Classical Heisenberg spins on the centred rectangular lattice, with J₁, J₂ and J₅

The infinite centred rectangular lattice consists of the integer points (x, y) with x + y even, with metric R² = x² + 2y². Each site has a classical unit vector S in three dimensions, and H = Σ J Sᵢ·Sⱼ, counting each pair once, with couplings labelled by symmetry class.

class | R² | example | pairs per site
1 | 3 | (0,0) to (1,1) | 2
2 | 4 | (0,0) to (2,0) | 1
5 | 12 | (0,0) to (2,2) | 2

Bound the ground-state energy per site, E₀, for (J₁, J₂, J₅) = (4, −1, 1), (3, 1, 1), (3, −2, 1) and (−5, 2, 1).

Decimal bounds are rounded outwards (lower ones down, upper ones up). Gaps come from the printed bounds.

The Luttinger–Tisza method relaxes |S| = 1 on every site to ⟨|S|²⟩ = 1 on average. The energy is then a quadratic form in Fourier modes, so E₀ ≥ min λ(k), where λ is Λ = ½ Σ J e^(ik·r), summed over the separations r. Here k·r = ux + vy.
Λ = 2J₁ cos u cos v + J₂ cos 2u + 2J₅ cos 2u cos 2v

Symmetric points of the zone give:
k₁ = (0°, 0°): 2J₁ + J₂ + 2J₅
k₂ = (90°, 90°): 2J₅ − J₂
k₃ = (0°, 180°): J₂ + 2J₅ − 2J₁

For (4, −1, 1), in terms of each class's mean C = ⟨Sᵢ·Sⱼ⟩, the energy per site is E = 8C₁ − C₂ + 2C₅ ≥ −11. A squared sum of the spins a, b, c, … of a cluster is never negative, and averaging it over the cluster's symmetry images constrains these means. Brackets give the classes of its pairs. Elaborate squares can do better than simple ones, but are listed only where they match the best bound from λ.
On the straight row a (0,0), b (1,1), c (2,2) [ab, bc in class 1; ac in 5], ⟨|a + 2b + c|²⟩ = 6 + 8C₁ + 2C₅, so L₁ = 3 + 4C₁ + C₅ ≥ 0. So E + 7 = 2L₁ + (1 − C₂) ≥ 0.
In floating point, λ = 9, 3, −7 at the symmetric points. The least found is −7, at k₃.
Collinear spins at azimuth k·r on the site at r, with k = (0°, 180°), all at polar angle 90° (as whenever none is given), have C = (−1, 1, 1) and E = −7. So E₀ = −7. Relative to the size of the upper bound, the gaps were 57% (bonds) and 0 (squares). The lower bound used only ⟨|S|²⟩ = 1, so it holds for every mode. The uniform mode has eigenvalue 9, so at magnetization M, E ≥ −7 + 16M², and a field h ≥ 32, which adds −hM, saturates the spins.

For (3, 1, 1), E = 6C₁ + C₂ + 2C₅ ≥ −9.
On the sites of L₁, L₂ = ⟨|a + b + c|²⟩ = 3 + 4C₁ + 2C₅ ≥ 0.
On the triangle a (0,0), b (2,0), c (1,1) [ac, bc in 1; ab in 2], L₃ = ⟨|a + b + c|²⟩ = 3 + 4C₁ + 2C₂ ≥ 0. So E + 9/2 = L₂ + (1/2)L₃ ≥ 0.
Here λ = 9, 1, −3 at the symmetric points. A numerical search suggests the line k = (q, 0). Along it, with t = cos q, λ = 6t² + 6t − 3, which is least at t = −1/2, where it is −9/2. The least found is −9/2, at k = (120°, 0°).
Coplanar spins with k = (120°, 0°) have C = (−1/2, −1/2, −1/2) and E = −9/2. So E₀ = −9/2. The gaps were 100% (bonds) and 0 (squares).

For (3, −2, 1), E = 6C₁ − 2C₂ + 2C₅ ≥ −10.
On the sites of L₁, L₄ = ⟨|2a + 3b + 2c|²⟩ = 17 + 24C₁ + 8C₅ ≥ 0. So E + 25/4 = (1/4)L₄ + 2(1 − C₂) ≥ 0.
Here λ = 6, 4, −6 at the symmetric points. A numerical search suggests the line k = (0, q). Along it, with t = cos q, λ = 4t² + 6t − 4, which is least at t = −3/4, where it is −25/4. The least found is −25/4, at k = (0°, 138.6°).
Coplanar spins with k = (0°, 138.6°) have C = (−0.75011107, 1, 0.12533323) and E ≤ −6.2499. So −25/4 ≤ E₀ ≤ −6.2499. The gaps were 60% (bonds) and 0.0016% (squares, at the level of rounding).

For (−5, 2, 1), E = −10C₁ + 2C₂ + 2C₅ ≥ −14.
On the sites of L₃, ⟨|a + b − 2c|²⟩ = 6 − 8C₁ + 2C₂, so L₅ = 3 − 4C₁ + C₂ ≥ 0.
On the sites of L₃, L₆ = ⟨|a + b − c|²⟩ = 3 − 4C₁ + 2C₂ ≥ 0.
On the sites of L₁, L₇ = ⟨|a − b + c|²⟩ = 3 − 4C₁ + 2C₅ ≥ 0. So E + 15/2 = L₅ + (1/2)L₆ + L₇ ≥ 0.
Here λ = −6, 0, 14 at the symmetric points. A numerical search suggests the line k = (q, 0). Along it, with t = cos q, λ = 8t² − 10t − 4, which is least at t = 5/8, where it is −57/8. The least found is −57/8, at k = (51.3°, 0°). A grid of N steps along each reciprocal period misses at most B(2π/N)²/8, where B sums bounds on Λ's second derivatives in those phases. With B = 22, the grids N = 8, 64, 8192 (refined only where needed, in interval arithmetic) have the least λ = −7.0711, −7.1243, −7.1250, and so prove E₀ ≥ −8.8, −7.151, −7.1251.
Coplanar spins with k = (51.3°, 0°) have C = (0.62524, −0.21814, −0.21814) and E ≤ −7.1249. So −7.1251 ≤ E₀ ≤ −7.1249. The gaps were 96% (bonds), 5.3% (squares) and 0.0028% (Luttinger–Tisza, all from the grid and rounding).